An electron in a ring with a magnetic field: local-energy bounds

In effective atomic units, H = ½(−i∇ + A)² acts in the 2D continuum region 3 < r < 6, with ψ = 0 on both walls. The vector potential A_φ = 0.125r describes a uniform field B = 0.25. States go as e^(imφ). Bound E, the lowest level with m = 0, from both sides. Levels are counted within that sector.

Bounds, including intermediate ones, are rounded outwards (lower ones down, upper ones up). Gaps and shortfalls come from the printed numbers.

Here ½(m/r + A_φ)² = 0.0078125r². Since 0.0078125r² ≥ 9/128, and the lowest level without it is at least 0.5418, E ≥ 0.6121.

Put r = 3 + 3x and write the radial function as f(x). On 0 < x < 1,
  Hf = [−(64 + 64x)f″ − 64f′ + (81 + 243x + 243x² + 81x³)f]/(1152 + 1152x).
The boundary conditions are f(0) = 0 and f(1) = 0. If f > 0 inside, E lies between the extremes of the local energy e = Hf/f (Barta). For e to stay finite, f needs f″(0) = −f′(0) and f″(1) = −½f′(1).

For f = a₀ + a₁x + a₂x² + a₃x³ + a₄x⁴ that means a₀ = 0, a₁ + 2a₂ = 0, a₀ + a₁ + a₂ + a₃ + a₄ = 0 and a₁ + 6a₂ + 15a₃ + 28a₄ = 0, so f = 26x − 13x² − 32x³ + 19x⁴ = x(1 − x)(26 + 13x − 19x²). Then e = (17722 + 26827x + 7938x² + 648x³ − 3564x⁴ − 1539x⁵)/(29952 + 44928x − 6912x² − 21888x³), which is least at x = 0 and greatest at x = 1, so 0.591 ≤ E ≤ 1.043.

Degree 5 allows:
  f = x(1 − x)(6 + 3x − 7x² + 2x³) = 6x − 3x² − 10x³ + 9x⁴ − 2x⁵,
  f′ = 6 − 6x − 30x² + 36x³ − 10x⁴,
  f″ = −6 − 60x + 108x² − 40x³,
  (1152 + 1152x)·Hf = 5094x + 63x² − 6737x³ + 1256x⁴ − 648x⁵ + 891x⁶ + 243x⁷ − 162x⁸,
  e = (5094 + 5157x − 1580x² − 324x³ − 972x⁴ − 81x⁵ + 162x⁶)/(6912 + 10368x − 4608x² − 5760x³ + 2304x⁴).
Expand both polynomials in x^j(1 − x)^(6 − j):
j | numerator | denominator | ratio
0 | 5094 | 6912 | 0.737
1 | 35721 | 51840 | 0.689
2 | 100615 | 150912 | 0.667
3 | 146806 | 217728 | 0.674
4 | 116556 | 164736 | 0.708
5 | 47032 | 62208 | 0.756
6 | 7456 | 9216 | 0.809
The denominators are positive, so f has no other zero and e is a weighted mean of the ratios. Rows 2 and 6, rounded outwards, prove 0.666 ≤ E ≤ 0.810.

Degree 7 does better:
  f = x(1 − x)(50 + 25x − 53x² − 9x³ + 27x⁴ − 8x⁵) = 50x − 25x² − 78x³ + 44x⁴ + 36x⁵ − 35x⁶ + 8x⁷,
  f′ = 50 − 50x − 234x² + 176x³ + 180x⁴ − 210x⁵ + 56x⁶,
  f″ = −50 − 468x + 528x² + 720x³ − 1050x⁴ + 336x⁵,
  (1152 + 1152x)·Hf = 40402x + 21261x² − 91379x³ − 7815x⁴ + 51765x⁵ − 14801x⁶ + 4455x⁷ − 3645x⁸ − 891x⁹ + 648x¹⁰,
  e = (40402 + 61663x − 29716x² − 37531x³ + 14234x⁴ − 567x⁵ + 3888x⁶ + 243x⁷ − 648x⁸)/(57600 + 86400x − 32256x² − 71424x³ + 20736x⁴ + 21888x⁵ − 9216x⁶).
Expand both polynomials in x^j(1 − x)^(8 − j):
j | numerator | denominator | ratio
0 | 40402 | 57600 | 0.70142
1 | 384879 | 547200 | 0.70336
2 | 1533181 | 2185344 | 0.70157
3 | 3341608 | 4775040 | 0.69981
4 | 4367184 | 6235776 | 0.70034
5 | 3507456 | 4995072 | 0.70218
6 | 1692720 | 2409984 | 0.70238
7 | 452160 | 645120 | 0.70089
8 | 51968 | 73728 | 0.70486
Rows 3 and 8, rounded outwards, prove 0.69980 ≤ E ≤ 0.70487. Subdivision sharpens that to 0.70099 ≤ E ≤ 0.70487, with e least near x = 0.42.

The next level in the sector is Δ ≈ 1.65 higher. Polynomials fitted to flatten e about a numerical solution's energy, checked exactly, give:
degree | lower | upper | gap/Δ | seconds
6 | 0.689 | 0.716 | 0.016 | 0.01
8 | 0.70108 | 0.70173 | 3.9e-4 | 0.01
10 | 0.7013974 | 0.7014045 | 4.3e-6 | 0.02
12 | 0.70140087 | 0.70140099 | 7.3e-8 | 0.02

At E ≈ 0.7014 the eigenfunction's series begins x − 0.5x² − 1.56x³ + 0.908x⁴ + 0.571x⁵, and f/50 begins x − 0.5x² − 1.56x³ + 0.88x⁴ + 0.72x⁵. The printed f of degree 7 has ⟨r⟩ ≈ 4.474, against 4.474 for the eigenfunction (both uncertified). Its bounds are 0.0024 Δ apart, while its mean energy is only 2.8e-8 Δ above E (from unrounded values). The comparison bound falls short of the best upper bound by 0.054 Δ (potential's minimum).

The sector's lowest level of H + gr² is concave in g, with slope ⟨r²⟩. Local-energy bounds put it above 0.721697 at g = 0.001, above 0.681076 at g = −0.001 and below 0.701401 at g = 0. The two chords give 20.296 ≤ ⟨r²⟩ ≤ 20.325.